Concavity between exact solutions for a cosh-type well on the line

(a) A particle on the line has H = −d²/dx² + V with V = (1/4) cosh⁴x − (23/4) cosh²x (ħ²/2m = 1). E₀ is its lowest energy. Enclose E₀ using nearby potentials whose lowest states are known in closed form.
(b) As in (a), with V = 4 cosh⁴x − 26 cosh²x.
(c) As in (a), with V = 9 cosh⁴x − 42 cosh²x.

Bounds, including those on roots, are rounded outwards (lower ones down, upper ones up). Gaps and percentages come from the rounded numbers as printed.

(a) The ground state has no node, so work among even states. Put y = sech²x ∈ (0, 1], so that y′ = −2y tanh x, tanh²x = 1 − y and V = 1/(4y²) − 23/(4y).

Let λ be the coefficient of 1/y in V, here −23/4. The lowest level E(λ) is a minimum of linear functions, so it is concave. With φ = e^(−(1/4)cosh²x) cosh x,
  Hφ = [(λ + 9/4)/y − 5/2]φ
  H((1/y)φ) = [(λ + 17/4)/y² − 25/(2y) + 6]φ
  H((1/y²)φ) = [(λ + 25/4)/y³ − 61/(2y²) + 20/y]φ
  H((1/y³)φ) = [(λ + 33/4)/y⁴ − 113/(2y³) + 42/y²]φ
At λ = −2N − 9/4, H keeps polynomials of degree N in 1/y, times φ. The N + 1 eigenfunctions so found have at most N nodes in x > 0, so they are the lowest.

N = 0, λ = −9/4: E = −5/2.

N = 1, λ = −17/4: the matrix [[−5/2, 6], [−2, −25/2]] has the characteristic polynomial E² + 15E + 173/4, with lowest root −15/2 − √13, between −11.1056 and −11.1055.

N = 2, λ = −25/4: the matrix [[−5/2, 6, 0], [−4, −25/2, 20], [0, −2, −61/2]] has the characteristic polynomial E³ + 91E²/2 + 2211E/4 + 14281/8, with lowest root between −28.0782 and −28.0781.

N = 3, λ = −33/4: the matrix [[−5/2, 6, 0, 0], [−6, −25/2, 20, 0], [0, −4, −61/2, 42], [0, 0, −2, −113/2]] has the characteristic polynomial E⁴ + 102E³ + 6519E²/2 + 75359E/2 + 2125401/16, with lowest root between −53.073 and −53.0729.

The chord from N = 1 to 2 lies under the curve, so E₀ ≥ (1/4)(−11.1056) + (3/4)(−28.0782) ≥ −23.8351. The chord from N = 3 to 2, continued, lies over it: E₀ ≤ (5/4)(−28.0781) − (1/4)(−53.073) ≤ −21.8293. The chord from N = 0 to 1, continued, lies over it: E₀ ≤ (7/4)(−11.1055) − (3/4)(−2.5) ≤ −17.5596.

So −23.8351 ≤ E₀ ≤ −21.8293, a gap of 20% of the zero-point energy (9.98). Numerically (uncertified) E₀ ≈ −23.08053. On the same scale the lower bound misses it by 7.6%, and the upper bounds −21.8293 and −17.5596 by 13% and 55%.

(b) Put y = sech²x ∈ (0, 1], so that y′ = −2y tanh x, tanh²x = 1 − y and V = 4/y² − 26/y.

Let λ be the coefficient of 1/y in V, here −26. With φ = e^(−cosh²x) cosh x,
  Hφ = [(λ + 12)/y − 7]φ
  H((1/y)φ) = [(λ + 20)/y² − 23/y + 6]φ
  H((1/y²)φ) = [(λ + 28)/y³ − 47/y² + 20/y]φ
  H((1/y³)φ) = [(λ + 36)/y⁴ − 79/y³ + 42/y²]φ
At λ = −8N − 12, H keeps polynomials of degree N in 1/y, times φ.

N = 0, λ = −12: E = −7.

N = 1, λ = −20: the matrix [[−7, 6], [−8, −23]] has the characteristic polynomial (E + 11)(E + 19), with lowest root −19.

N = 2, λ = −28: the matrix [[−7, 6, 0], [−16, −23, 20], [0, −8, −47]] has the characteristic polynomial E³ + 77E² + 1827E + 13199, with lowest root between −38.2804 and −38.2803.

N = 3, λ = −36: the matrix [[−7, 6, 0, 0], [−24, −23, 20, 0], [0, −16, −47, 42], [0, 0, −8, −79]] has the characteristic polynomial (E + 43)(E³ + 113E² + 3595E + 32835), with lowest root between −66.1687 and −66.1686.

The chord from N = 1 to 2 lies under the curve, so E₀ ≥ (1/4)(−19) + (3/4)(−38.2804) ≥ −33.4603. The chord from N = 3 to 2, continued, lies over it: E₀ ≤ (5/4)(−38.2803) − (1/4)(−66.1687) ≤ −31.3082. The chord from N = 0 to 1, continued, lies over it: E₀ ≤ (7/4)(−19) − (3/4)(−7) ≤ −28.

So −33.4603 ≤ E₀ ≤ −31.3082, a gap of 22% of the zero-point energy (9.64). Numerically (uncertified) E₀ ≈ −32.60648. On the same scale the lower bound misses it by 8.9%, and the upper bounds −31.3082 and −28.0000 by 13% and 48%.

(c) Put y = sech²x ∈ (0, 1], so that y′ = −2y tanh x, tanh²x = 1 − y and V = 9/y² − 42/y.

Let λ be the coefficient of 1/y in V, here −42. With φ = e^(−(3/2)cosh²x) cosh x,
  Hφ = [(λ + 21)/y − 10]φ
  H((1/y)φ) = [(λ + 33)/y² − 30/y + 6]φ
  H((1/y²)φ) = [(λ + 45)/y³ − 58/y² + 20/y]φ
  H((1/y³)φ) = [(λ + 57)/y⁴ − 94/y³ + 42/y²]φ
At λ = −12N − 21, H keeps polynomials of degree N in 1/y, times φ.

N = 0, λ = −21: E = −10.

N = 1, λ = −33: the matrix [[−10, 6], [−12, −30]] has the characteristic polynomial E² + 40E + 372, with lowest root −20 − 2√7, between −25.2916 and −25.2915.

N = 2, λ = −45: the matrix [[−10, 6, 0], [−24, −30, 20], [0, −12, −58]] has the characteristic polynomial (E + 18)(E + 34)(E + 46), with lowest root −46.

N = 3, λ = −57: the matrix [[−10, 6, 0, 0], [−36, −30, 20, 0], [0, −24, −58, 42], [0, 0, −12, −94]] has the characteristic polynomial E⁴ + 192E³ + 13032E² + 366592E + 3524496, with lowest root between −75.6383 and −75.6382.

The chord from N = 1 to 2 lies under the curve, so E₀ ≥ (1/4)(−25.2916) + (3/4)(−46) ≥ −40.8229. The chord from N = 3 to 2, continued, lies over it: E₀ ≤ (5/4)(−46) − (1/4)(−75.6383) ≤ −38.5904. The chord from N = 0 to 1, continued, lies over it: E₀ ≤ (7/4)(−25.2915) − (3/4)(−10) ≤ −36.7601.

So −40.8229 ≤ E₀ ≤ −38.5904, a gap of 25% of the zero-point energy (9.01). Numerically (uncertified) E₀ ≈ −39.99194. On the same scale the lower bound misses it by 9.2%, and the upper bounds −38.5904 and −36.7601 by 16% and 36%.